Consistent marginals for the antiferromagnetic Ising chain in a tilted field

Each site n ∈ ℤ has a spin ½, with Pauli matrices Xₙ, Yₙ, Zₙ, and

H = Σₙ [XₙXₙ₊₁ − 0.25 Zₙ − 2 Xₙ].

Bound the ground-state energy per site, e, by requiring a cluster's density matrix to look translation invariant.

Gaps and percentages come from the printed, rounded numbers.

On sites 1, 2, 3, sharing each term equally among its copies gives

K = (1/2) (X₁X₂ + X₂X₃) − (1/12) (Z₁ + Z₂ + Z₃) − (2/3) (X₁ + X₂ + X₃),

whose translates add up to H. The lowest of the 8 levels of K is −1.683102. So e ≥ −1.68311 (bounds are verified and rounded outwards). Averaged over translations, the true state has the same reduced density matrix (marginal) on sites 1, 2 and on 2, 3, and minimizing ⟨K⟩ under that condition raises the bound to −1.1660. To see what matters, each row below requires one more operator to have the same mean on all its copies in the cluster. Each was picked for its gain and simplicity, from up to 13 tried at that step.

operator | copies' means in the previous optimal density matrix | e ≥ | part of the full gain so far
Xₙ | 1.00, −0.97, 1.00 | −1.1722 | 99%

The multipliers of these conditions add terms that cancel between translates. Rounded, they give the certificate

K′ = 0.5 X₁X₂ + 0.5 X₂X₃ − 0.0625 Z₁ − 0.125 Z₂ − 0.0625 Z₃ − 0.5 X₁ − X₂ − 0.5 X₃.

The lowest of the 8 levels of K′ is −1.16902. So e ≥ −1.1691. This beats the last row, because rounding has also made the shares of Zₙ unequal. The full −1.1660 uses all the conditions, in a separate certificate.

On sites 1…4, equal shares give −1.3762, and equal marginals on 1, 2, 3 and on 2, 3, 4 give −1.1610.

operator | copies' means in the previous optimal density matrix | e ≥ | part of the full gain so far
Xₙ | 0.97, 0.05, 0.05, 0.97 | −1.1686 | 96%
Zₙ | 0.74, 0.66, 0.66, 0.74 | −1.1618 | 99.6%

Rounded, the multipliers of these conditions give

K″ = 0.33 X₁X₂ + 0.34 X₂X₃ + 0.33 X₃X₄ − 0.125 Z₂ − 0.125 Z₃ − 0.31 X₁ − 0.69 X₂ − 0.69 X₃ − 0.31 X₄.

The lowest of the 16 levels of K″ is −1.1668. So e ≥ −1.1668. The last row's −1.1618 uses the multipliers before rounding, and the full −1.1610 uses all the conditions, in separate certificates.

Matrix-product states of bond dimension χ give e ≤ −1.159264 (χ = 2) and −1.159274 (χ = 4 to 32). The best product state found has −1.133056, so the correlation energy is about 0.026218. The table's three lower bounds impose no condition, equal means for the terms of H, and equal marginals. The gap from the third to −1.159274 is given relative to the correlation energy.

cluster | states | no condition | terms of H | marginals | gap | time
1, 2 | 4 | −1.181 | −1.181 | −1.181 | 83% | 0.3 s
1, 2, 3 | 8 | −1.68311 | −1.1660 | −1.1660 | 26% | 0.01 s
1…4 | 16 | −1.3762 | −1.1611 | −1.1610 | 6.6% | 0.02 s
1…5 | 32 | −1.430 | −1.16010 | −1.15958 | 1.2% | 0.03 s
1…6 | 64 | −1.320 | −1.15957 | −1.15952 | 0.94% | 0.1 s
1…7 | 128 | −1.328 | −1.15945 | −1.159323 | 0.19% | 3 s

Hence −1.159323 ≤ e ≤ −1.159274. The lower bound comes from the marginals on sites 1…7, by a separate certificate that is not printed. On sites 1…7, operators outside H close 72% of the gap left at −1.15945.

uncertified mean | optimum on 3 spins | on 7 | trial state
XₙXₙ₊₁ | 0.087 | 0.184 | 0.187
Zₙ | 0.687 | 0.668 | 0.668
Xₙ | 0.540 | 0.588 | 0.590

The optimum has entropy under 0.01 bits on sites 1, 2, 3 but 0.34 on 1, 2, a drop that no translation-invariant state can have. On 1…7 the drop is 0.10 bits.

With coefficient g on O = Xₙ, equal marginals within sites 1…6 and freshly optimized trial states with χ ≤ 16 give:

g | e ≥ | e ≤ | product state | gap | ⟨O⟩ at the optimum | in the trial state
−0.5 | −1.016733 | −1.016719 | −1.016648 | 20% | 0.004 | 0.004
−1 | −1.020845 | −1.020807 | −1.020693 | 33% | 0.014 | 0.014
−2 | −1.15952 | −1.159274 | −1.133056 | 0.94% | 0.585 | 0.590
−3 | −2.030341 | −2.030340 | −2.029972 | 0.27% | 0.972 | 0.972
−4 | −3.015525 | −3.015524 | −3.015506 | too little correlation energy | 0.992 | 0.992